The anatomy of a DQG certificate for doublet OsN, (11e, 9o)

The bond length is set to 1.62 Å. H is the Coulomb Hamiltonian of 11 electrons in the 9 natural orbitals of a ²A₁ CASSCF/def2-SVP (core potential on Os) solution, with 6 inner orbitals (4 a₁, 1 b₁, 1 b₂) kept full. This finite model is defined by its integrals in double precision, and its lower bounds say nothing about the continuum.

Orbitals (C2v labels; main atomic weights):
1 (a₂): Os 5dδ
2 (a₁): N 2sσ
3 (a₁): σ; N 2p 61%, Os 5d 33%
4 (b₁), 5 (b₂): π; N 2p 51%, Os 5d 48%
6 (a₁): Os 5dδ
7 (b₁), 8 (b₂): π*; Os 5d 50%, N 2p 48%
9 (a₁): σ*; Os 5d 34%, N 2p 33%

The determinant Φ with occupations |222221000⟩ and unpaired spins up lies at −144.1149 hartree. E is H's lowest doublet eigenvalue, in millihartree (mEh) from there, and −E will be called the correlation energy. Which spin and symmetry blocks of the D, Q and G conditions carry the lower bound, and which squares hold its slack?

Energy bounds are rounded outwards (lower ones down, upper ones up). The gaps and percentages that follow come from the printed numbers, except the channels' shares in Φ and Ψ, which are rounded to add up to 100%.

⟨H⟩ is linear in the one- and two-electron density matrices (the moments), so its minimum under conditions that every state obeys is a lower bound, here certified in interval arithmetic. The minimizing moments are called the optimum. With annihilators a, occupations n = a†a and their total N, ⟨B†B⟩ ≥ 0 for any linear combination B of monomials aa (D), a†a† (Q) or a†a (G). For aaa (T1) or a†aa (T2), the three-electron terms cancel in ⟨B†B + BB†⟩ ≥ 0. T2′ is ⟨B†B + CC†⟩ ≥ 0, where C is of type a†aa and B adds single annihilators to it. The moments are averaged over the doublet (Φ's and Ψ's below, too), and obey the sum rules ⟨S²⟩ = 3/4 and ⟨X(N − 11)⟩ = 0 for X = 1 or a†a. So the 11 electrons form 35/2 singlet and 75/2 triplet pairs, and the 7 holes 15/2 and 27/2. The singlet operators are P(p,q) = (a_p↑a_q↓ + a_q↑a_p↓)/√2, P(p,p) = a_p↑a_p↓ and C(p,q) = (a†_p↑a_q↑ + a†_p↓a_q↓)/√2, and the triplets are represented by R(p,q) = a_p↑a_q↑ and M(p,q) = a†_p↑a_q↓. Each condition thus splits into a singlet and a triplet channel, which are matrices with a row for each operator.

Full CI (1,536 ²A₁ functions) gives a state Ψ with the leading weights |222221000⟩ 0.876, |222111110⟩ 0.022, |222021200⟩ 0.019, |222201020⟩ 0.019, |221121101⟩ 0.015, |221211011⟩ 0.015 and occupations 1.996, 1.993, 1.943, 1.906, 1.906, 1.000, 0.100, 0.100, 0.058. Another doublet lies only about 3.0 mEh higher, so an optimum may resemble a mixture of states more than Ψ. Ψ proves E ≤ −189.97 and is numerically exact, so a lower bound's gap to that is its own slack. DQG gives E ≥ −211.3 in 0.7 s, a gap of 21.33 mEh, or 11% of the correlation energy.

The multipliers found write H − L = Σ w B†B, with L the bound and w ≥ 0 in mEh, up to the sum rules and the spin average. So in Φ the squares add up to −L = 211.3 mEh. These are the largest, with the leading terms of each normalized B (all such details are uncertified).
block | terms of B that annihilate Φ | its other terms | w | ⟨B†B⟩ in Φ | product
G singlet A₁ | 0.54 C(3,9) + 0.43 C(4,7) + 0.43 C(5,8) + … | 0.26 C(6,6) + 0.25 C(1,1) + 0.20 C(7,4) + 0.20 C(8,5) − 0.19 C(2,2) + … | 1490 | 0.11 | 164
Q singlet A₁ | 0.96 P†(2,2) − 0.16 P†(2,3) + … | 0.06 P†(7,7) + 0.06 P†(8,8) + 0.04 P†(9,9) | 1017 | 0.0094 | 9.56
G triplet A₁ | 0.49 M(3,9) + 0.45 M(9,9) + 0.41 M(3,3) + … | −0.07 M(7,4) − 0.07 M(8,5) − 0.07 M(6,6) − 0.07 M(9,3) − 0.02 M(9,2) | 482 | 0.018 | 8.68
G triplet A₁ | 0.41 M(9,9) − 0.36 M(3,9) − 0.35 M(4,7) + … | 0.09 M(7,4) + 0.09 M(8,5) + 0.09 M(6,6) + 0.05 M(9,3) + 0.03 M(9,2) | 277 | 0.023 | 6.37
That is 89% of the sum.

In Ψ they add up to the gap, and the bound would be exact if every B annihilated Ψ. These are the largest there.
block | terms of B that annihilate Φ | its other terms | w | ⟨B†B⟩ in Ψ | product
G singlet A₁ | 0.54 C(3,9) + 0.43 C(4,7) + 0.43 C(5,8) + … | 0.26 C(6,6) + 0.25 C(1,1) + 0.20 C(7,4) + 0.20 C(8,5) − 0.19 C(2,2) + … | 1490 | 0.0021 | 3.13
G triplet A₁ | 0.49 M(3,9) + 0.45 M(9,9) + 0.41 M(3,3) + … | −0.07 M(7,4) − 0.07 M(8,5) − 0.07 M(6,6) − 0.07 M(9,3) − 0.02 M(9,2) | 482 | 0.0025 | 1.21
G singlet B₁ | 0.51 C(2,4) + 0.42 C(3,7) − 0.42 C(2,7) + … | 0.10 C(6,4) + 0.07 C(7,6) − 0.05 C(8,1) − 0.03 C(7,2) + 0.03 C(7,3) + … | 131 | 0.0088 | 1.15
G singlet B₂ | 0.51 C(2,5) + 0.42 C(3,8) − 0.42 C(2,8) + … | −0.10 C(6,5) − 0.07 C(8,6) − 0.05 C(7,1) − 0.03 C(8,2) + 0.03 C(8,3) + … | 131 | 0.0088 | 1.15
That is 31% of the sum.

Each channel's share of those two sums, over all its squares before rounding, and the bound without it:
channel | rows | in Φ | in Ψ | E ≥ without it | factor on the gap
D singlet | 45 | 2% | 3% | −215.0 | ×1.17
D triplet | 36 | < 1% | < 1% | −211.3 | ×1.00
Q singlet | 45 | 7% | 11% | −249.7 | ×2.80
Q triplet | 36 | < 1% | 7% | −215.0 | ×1.17
G singlet | 81 | 82% | 65% | −1571 | ×64.7
G triplet | 81 | 9% | 14% | −231.5 | ×1.95

Without the G singlet, the optimum violates G, for example on orbitals 3 [σ], 6 [Os 5dδ] and 9 [σ*]. Take B₁ = a†₆↑a₃↑ and B₂ = a†₆↑a₉↑.
rounded mean of | Ψ | optimum
B₁†B₁ = n₃↑(1−n₆↑) = n₃↑ − n₃↑n₆↑ | 0.486 | 0.279
B₂†B₂ = (1−n₆↑)n₉↑ = n₉↑ − n₆↑n₉↑ | 0.015 | 0.100
B₁†B₂ = (1 − n₆↑)a†₃↑a₉↑ | −0.007 | 0.255
In the last column the cross term's size exceeds the Cauchy–Schwarz limit √(0.279×0.100) = 0.167. For B = B₁ − B₂, ⟨B†B⟩ = 0.279 + 0.100 − 2×0.255 = −0.131, against 0.515 in Ψ.

Without the Q singlet, the optimum violates Q, for example on orbital 1 [Os 5dδ]. For B = a†₁↑a†₁↓, B†B = (1−n₁↑)(1−n₁↓) = 1 − n₁↑ − n₁↓ + n₁↑n₁↓ has the mean 0.001 in Ψ, but −0.124 in that optimum.

Without the G triplet, the optimum violates G, for example on orbital 2 [N 2sσ]. For B = a†₂↑a₂↓, B†B = (1−n₂↑)n₂↓ = n₂↓ − n₂↑n₂↓ has the rounded mean 0.000 in Ψ, but −0.019 in that optimum.

Without the D singlet, the optimum violates D, for example on orbitals 6 [Os 5dδ] and 9 [σ*]. Take B₁ = a₆↓a₆↑ and B₂ = a₉↓a₉↑.
rounded mean of | Ψ | optimum
B₁†B₁ = n₆↑n₆↓ | 0.001 | 0.139
B₂†B₂ = n₉↑n₉↓ | 0.011 | 0.011
B₁†B₂ = a†₆↑a†₆↓a₉↓a₉↑ | 0.000 | −0.055
In the last column the cross term's size exceeds the Cauchy–Schwarz limit √(0.139×0.011) = 0.039. For B = B₁ + 2B₂, ⟨B†B⟩ = 0.139 + 4×0.011 − 4×0.055 = −0.037, against 0.045 in Ψ.

Without the Q triplet, the optimum violates Q, for example on orbitals 1 [Os 5dδ], 4, 5 [π] and 6 [Os 5dδ]. Take B₁ = a†₁↑a†₆↑ and B₂ = a†₄↑a†₅↑.
rounded mean of | Ψ | optimum
B₁†B₁ = (1−n₁↑)(1−n₆↑) = 1 − n₁↑ − n₆↑ + n₁↑n₆↑ | 0.001 | 0.006
B₂†B₂ = (1−n₄↑)(1−n₅↑) = 1 − n₄↑ − n₅↑ + n₄↑n₅↑ | 0.007 | 0.003
B₁†B₂ = a₆↑a₁↑a†₄↑a†₅↑ = a†₄↑a†₅↑a₆↑a₁↑ | 0.001 | −0.042
In the last column the cross term's size exceeds the Cauchy–Schwarz limit √(0.006×0.003) = 0.004. For B = B₁ + B₂, ⟨B†B⟩ = 0.006 + 0.003 − 2×0.042 = −0.075, against 0.010 in Ψ.

Dropping a single symmetry block of G gives these lower bounds, and factors on the gap.
symmetry | rows | singlet | triplet
A₁ | 25 | −1558 (×64.1) | −230.6 (×1.90)
A₂ | 16 | −219.0 (×1.36) | −211.3 (×1.00)
B₁ | 20 | −226.5 (×1.71) | −211.3 (×1.00)
B₂ | 20 | −226.5 (×1.71) | −211.3 (×1.00)

Adding three-index channels to DQG, one at a time:
added | rows | E ≥ | gap closed | seconds
T1 doublet | 240 | −207.51 | 18% | 1.3
T1 quartet | 84 | −210.6 | 3.3% | 0.7
T2′ doublet | 738 | −192.50 | 88% | 6.1
T2′ quartet | 324 | −205.84 | 26% | 1.5
all four | 1386 | −192.43 | 88% | 9.7